A rank-one comparison for the transverse-field Ising model on a graph of six sites and eight bonds

Each site has a spin ½ with Pauli matrices X, Y, Z, and a string is a product of these. Enclose the lowest eigenvalue E₀ of
  (a) H = Z₁Z₂ + Z₁Z₃ + Z₂Z₃ + Z₂Z₄ + Z₃Z₄ + Z₄Z₅ + Z₄Z₆ + Z₅Z₆ − 6X₁ − 6X₂ − 6X₃ − 6X₄ − 6X₅ − 6X₆
  (b) H = Z₁Z₂ + Z₁Z₃ + Z₂Z₃ + Z₂Z₄ + Z₃Z₄ + Z₄Z₅ + Z₄Z₆ + Z₅Z₆ − 5X₁ − 5X₂ − 5X₃ − 5X₄ − 5X₅ − 5X₆
  (c) H = Z₁Z₂ + Z₁Z₃ + 2Z₂Z₃ + 2Z₂Z₄ + 2Z₃Z₄ + Z₄Z₅ + Z₄Z₆ + Z₅Z₆ − 3X₁ − 2X₂ − 2X₃ − 2X₄ − 2X₅ − 2X₆

Bounds, including intermediate ones, are rounded outwards (lower ones down, upper ones up). Percentages come from the rounded numbers as printed.

(a) Write H = T + V, with T the field. Flipping all spins changes neither. In the Z basis and in binary order from all up, with the first spin kept up, V = 8, 4, 4, 4, 0, 0, 0, 4, 2, −2, −2, −2, −2, −2, −2, 2, 2, −2, −2, −2, −2, −2, −2, 2, 0, −4, −4, −4, 0, 0, 0, 4. Adding the two minima gives E₀ ≥ −36 − 4 = −40.

By Perron–Frobenius the ground state is even under that flip, and an even excitation of T's ground state φ reverses at least two X's. In the even sector, T's lowest level is −36 and its next is Δ = 2(6 + 6) = 24 higher, so there T ≥ −12 − 24|φ⟩⟨φ|. With D = V + 24.31, this gives H + 36.31 ≥ D − Δ|φ⟩⟨φ|. As D is positive, the right side is nonnegative just when ⟨φ|D⁻¹|φ⟩ ≤ 1/Δ, and φ weights all configurations equally. Counting equal values of V together, 32⟨φ|D⁻¹|φ⟩ is
  3/20.31 + 12/22.31 + 7/24.31 + 4/26.31 + 5/28.31 + 1/32.31 ≤ 1.3332 ≤ 32/24,
which proves E₀ ≥ −36.31.

For an upper bound, take these blocks side by side (unnormalized, with Z = 1 on ↑):
  4|↑↑↑⟩ + 5|↑↑↓⟩ + 5|↑↓↑⟩ + 5|↑↓↓⟩ + 5|↓↑↑⟩ + 5|↓↑↓⟩ + 5|↓↓↑⟩ + 4|↓↓↓⟩ on sites 1, 2 and 3, with ⟨X₁⟩ = ⟨X₂⟩ = ⟨X₃⟩ = 90/91, ⟨Z₂⟩ = ⟨Z₃⟩ = 0, ⟨Z₁Z₂⟩ = ⟨Z₁Z₃⟩ = ⟨Z₂Z₃⟩ = −9/91
  4|↑↑↑⟩ + 5|↑↑↓⟩ + 5|↑↓↑⟩ + 5|↑↓↓⟩ + 5|↓↑↑⟩ + 5|↓↑↓⟩ + 5|↓↓↑⟩ + 4|↓↓↓⟩ on sites 4, 5 and 6, with ⟨X₄⟩ = ⟨X₅⟩ = ⟨X₆⟩ = 90/91, ⟨Z₄⟩ = 0, ⟨Z₄Z₅⟩ = ⟨Z₄Z₆⟩ = ⟨Z₅Z₆⟩ = −9/91
A term's mean is the product of its parts' means in the blocks. This gives ⟨H⟩ = −9/91 − 9/91 − 9/91 − 9/91 − 9/91 − 9/91 − 6·(90/91) − 6·(90/91) − 6·(90/91) − 6·(90/91) − 6·(90/91) − 6·(90/91) = −3294/91 ≤ −36.1978.

Hence −36.31 ≤ E₀ ≤ −36.1978, a gap of 57% of the trial energy's depth below the lowest level of the field alone (at −36). Numerically (uncertified) E₀ ≈ −36.3050, so the upper bound has 96% of the slack.

(b) Now V = 8, 4, 4, 4, 0, 0, 0, 4, 2, −2, −2, −2, −2, −2, −2, 2, 2, −2, −2, −2, −2, −2, −2, 2, 0, −4, −4, −4, 0, 0, 0, 4. Adding the two minima gives E₀ ≥ −30 − 4 = −34.

In the even sector, T's lowest level is −30 and its next is Δ = 2(5 + 5) = 20 higher, so there T ≥ −10 − 20|φ⟩⟨φ|. With D = V + 20.37, this gives H + 30.37 ≥ D − Δ|φ⟩⟨φ|. Then 32⟨φ|D⁻¹|φ⟩ is
  3/16.37 + 12/18.37 + 7/20.37 + 4/22.37 + 5/24.37 + 1/28.37 ≤ 1.5994 ≤ 32/20,
which proves E₀ ≥ −30.37.

For an upper bound, take these blocks side by side:
  4|↑↑↑⟩ + 5|↑↑↓⟩ + 5|↑↓↑⟩ + 5|↑↓↓⟩ + 5|↓↑↑⟩ + 5|↓↑↓⟩ + 5|↓↓↑⟩ + 4|↓↓↓⟩ on sites 1, 2 and 3, with ⟨X₁⟩ = ⟨X₂⟩ = ⟨X₃⟩ = 90/91, ⟨Z₂⟩ = ⟨Z₃⟩ = 0, ⟨Z₁Z₂⟩ = ⟨Z₁Z₃⟩ = ⟨Z₂Z₃⟩ = −9/91
  4|↑↑↑⟩ + 5|↑↑↓⟩ + 5|↑↓↑⟩ + 5|↑↓↓⟩ + 5|↓↑↑⟩ + 5|↓↑↓⟩ + 5|↓↓↑⟩ + 4|↓↓↓⟩ on sites 4, 5 and 6, with ⟨X₄⟩ = ⟨X₅⟩ = ⟨X₆⟩ = 90/91, ⟨Z₄⟩ = 0, ⟨Z₄Z₅⟩ = ⟨Z₄Z₆⟩ = ⟨Z₅Z₆⟩ = −9/91
This gives ⟨H⟩ = −9/91 − 9/91 − 9/91 − 9/91 − 9/91 − 9/91 − 5·(90/91) − 5·(90/91) − 5·(90/91) − 5·(90/91) − 5·(90/91) − 5·(90/91) = −2754/91 ≤ −30.2637.

Hence −30.37 ≤ E₀ ≤ −30.2637, a gap of 40% of the trial energy's depth below the lowest level of the field alone (at −30). Numerically E₀ ≈ −30.3599, so the upper bound has 90% of the slack.

(c) Now V = 11, 7, 7, 7, −1, −1, −1, 3, 1, −3, −3, −3, −3, −3, −3, 1, 1, −3, −3, −3, −3, −3, −3, 1, −1, −5, −5, −5, 3, 3, 3, 7. Adding the two minima gives E₀ ≥ −13 − 5 = −18.

In the even sector, T's lowest level is −13 and its next is Δ = 2(2 + 2) = 8 higher, so there T ≥ −5 − 8|φ⟩⟨φ|. With D = V + 9.46, this gives H + 14.46 ≥ D − Δ|φ⟩⟨φ|. Then 32⟨φ|D⁻¹|φ⟩ is
  3/4.46 + 12/6.46 + 4/8.46 + 4/10.46 + 4/12.46 + 4/16.46 + 1/20.46 ≤ 3.9984 ≤ 32/8,
which proves E₀ ≥ −14.46.

For an upper bound, take these blocks side by side:
  |↑⟩ + |↓⟩ on site 1, with ⟨X₁⟩ = 1, ⟨Z₁⟩ = 0
  |↑↑↑⟩ + 2|↑↑↓⟩ + 2|↑↓↑⟩ + 2|↑↓↓⟩ + 2|↓↑↑⟩ + 2|↓↑↓⟩ + 2|↓↓↑⟩ + |↓↓↓⟩ on sites 2, 3 and 4, with ⟨X₂⟩ = ⟨X₃⟩ = ⟨X₄⟩ = 12/13, ⟨Z₂⟩ = ⟨Z₃⟩ = ⟨Z₄⟩ = 0, ⟨Z₂Z₃⟩ = ⟨Z₂Z₄⟩ = ⟨Z₃Z₄⟩ = −3/13
  3|↑↑⟩ + 4|↑↓⟩ + 4|↓↑⟩ + 3|↓↓⟩ on sites 5 and 6, with ⟨X₅⟩ = ⟨X₆⟩ = 24/25, ⟨Z₅⟩ = ⟨Z₆⟩ = 0, ⟨Z₅Z₆⟩ = −7/25
This gives ⟨H⟩ = 2·(−3/13) + 2·(−3/13) + 2·(−3/13) − 7/25 − 3 − 2·(12/13) − 2·(12/13) − 2·(12/13) − 2·(24/25) − 2·(24/25) = −4564/325 ≤ −14.0430.

Hence −14.46 ≤ E₀ ≤ −14.0430, a gap of 40% of the trial energy's depth below the lowest level of the field alone (at −13). Numerically E₀ ≈ −14.3816, so the upper bound has 81% of the slack.